Quantum energy of scalar vibrations on the hyperkagome lattice at T = 1/8

The infinite hyperkagome lattice has sites A to F in each cell (r₁,r₂,r₃). The bonds are A–B(1,0,0), A–C, A–D, A–F(0,0,−1), B–C, B–E, B–F(−1,0,−1), C–D, C–E, D–E(0,−1,0), D–F, E–F(0,1,0) and their translates, where a bare letter means cell 0. Each site has one displacement u, with mass 1. Bonds have energy ½κ(u − u′)², with κ = 1 on every bond. With ħ and Boltzmann's constant 1, bound W, the excess of the quantum over the classical mean energy per mode.

Bounds are rounded outwards (lower ones down, upper ones up), and the gaps between them come from the printed numbers.

W is the mean of g = T(y coth y − 1), y = 4√x, over the eigenvalues x = ω² of D, the matrix of force constants. As a sum of 2Tx/(x + ν²) over Matsubara frequencies ν, g(x) has derivatives of alternating sign. The largest absolute row sum of D is 8, so x ≤ 8.

Summing the squares in a row of Dᵏ gives the diagonal of D²ᵏ.
D²: 4² + 4×1² = 20; D⁴: 20² + 4×7² + 8×1² = 604; D⁶: 108² + 4×43² + 8×10² + 16×1² = 19876; D⁸: 604² + 4×257² + 8×75² + 16×13² + 32×1² = 676748.

For k = 0, 1, …, the moments mₖ = ⟨xᵏ⟩ begin 1, 4, 20, 108, 604, 3444, 19876, 115644. The means of (8 − x)xᵏ begin 4, 12, 52, 260, 1388, 7676.

A Gauss, Radau or Lobatto rule replaces the spectrum by a few weighted nodes with the same moments up to order K, fixing none, one or both ends of x's range as nodes. The others are the roots of a polynomial that is orthogonal under the weight which vanishes at those ends. The rule integrates a Hermite interpolant of g, whose remainder has one sign, so rules with a node at 0 give lower bounds and the others upper bounds.
K = 1: Lobatto gives (1/2) g(0) + (1/2) g(8), so W ≥ 0.644.
   Gauss gives g(4), so W ≤ 0.876.
K = 2: Radau gives (1/5) g(0) + (4/5) g(5), so W ≥ 0.794.
   Radau gives (4/5) g(3) + (1/5) g(8) ≈ 0.593 + 0.258, so W ≤ 0.851.
K = 3: Lobatto gives (2/13) g(0) + (108/143) g(13/3) + (1/11) g(8) ≈ 0 + 0.6917 + 0.1172, so W ≥ 0.808.
   Gauss, from the roots of x² − 7x + 8, gives 0.3787 g((7 − √17)/2) + 0.6213 g((7 + √17)/2) ≈ 0.180 + 0.655, so W ≤ 0.835.
K = 4: Radau, from the roots of x² − 8x + 13, gives (1/13) g(0) + 0.372715 g(4 − √3) + 0.55036 g(4 + √3) ≈ 0 + 0.23406 + 0.59003, so W ≥ 0.8240.
   Radau, from the roots of 2x² − 13x + 13, gives 0.3323 g((13 − √65)/4) + 0.6407 g((13 + √65)/4) + (1/37) g(8) ≈ 0.14311 + 0.65501 + 0.03484, so W ≤ 0.8330.
K = 5: Lobatto, from the roots of 13x² − 98x + 143, gives (9/143) g(0) + 0.3450 g((49 − √542)/13) + 0.5816 g((49 + √542)/13) + (2/191) g(8) ≈ 0 + 0.1995 + 0.6130 + 0.0135, so W ≥ 0.8260.
   Gauss, from the roots of x³ − 10x² + 27x − 16, gives 0.21793 g(0.82259) + 0.29947 g(3.3216) + 0.48260 g(5.8558) ≈ 0.0717 + 0.2355 + 0.5236, so W ≤ 0.8308.
K = 6: Radau, from the roots of x³ − 11x² + 35x − 29, gives (1/29) g(0) + 0.246177 g(1.2907) + 0.269015 g(3.8061) + 0.450325 g(5.9032) ≈ 0 + 0.10910 + 0.22879 + 0.49078, so W ≥ 0.8286.
   Radau, from the roots of 9x³ − 86x² + 217x − 118, gives 0.19677 g(0.74834) + 0.288503 g(3.03561) + 0.511955 g(5.77161) + (1/361) g(8) ≈ 0.06068 + 0.21527 + 0.55097 + 0.00357, so W ≤ 0.8305.

Gaps are relative to the last row's midpoint, W ≈ 0.830, and some odd K are skipped.
K | W ≥ | W ≤ | gap/W
6 | 0.8286 | 0.8305 | 0.23%
7 | 0.8290 | 0.8301 | 0.13%
8 | 0.82960 | 0.83001 | 0.049%
10 | 0.82979 | 0.82990 | 0.013%
12 | 0.829827 | 0.829855 | 0.0034%
14 | 0.8298388 | 0.8298460 | 0.00087%
16 | 0.8298417 | 0.8298438 | 0.00025%
These rules and 16 exact moments took 0.2 s. The Wigner–Kirkwood series begins 8/3 − 128/9 + 4096/35 − 4947968/4725 ≈ −941.7, with growing terms. Over a range of T, K = 8 gives:
T | W ≥ | W ≤
1/2 | 0.518081 | 0.518082
1/4 | 0.711306 | 0.711320
1/8 | 0.82960 | 0.83001
1/16 | 0.8909 | 0.8923
1/32 | 0.9217 | 0.9235

Taking diagonal elements on E alone, with moments 1, 4, 20, 108, 604, 3444, …, bounds its kinetic energy per coordinate: 0.4774208 ≤ ⟨p²/2m⟩ ≤ 0.4774219, where classically it is 1/16.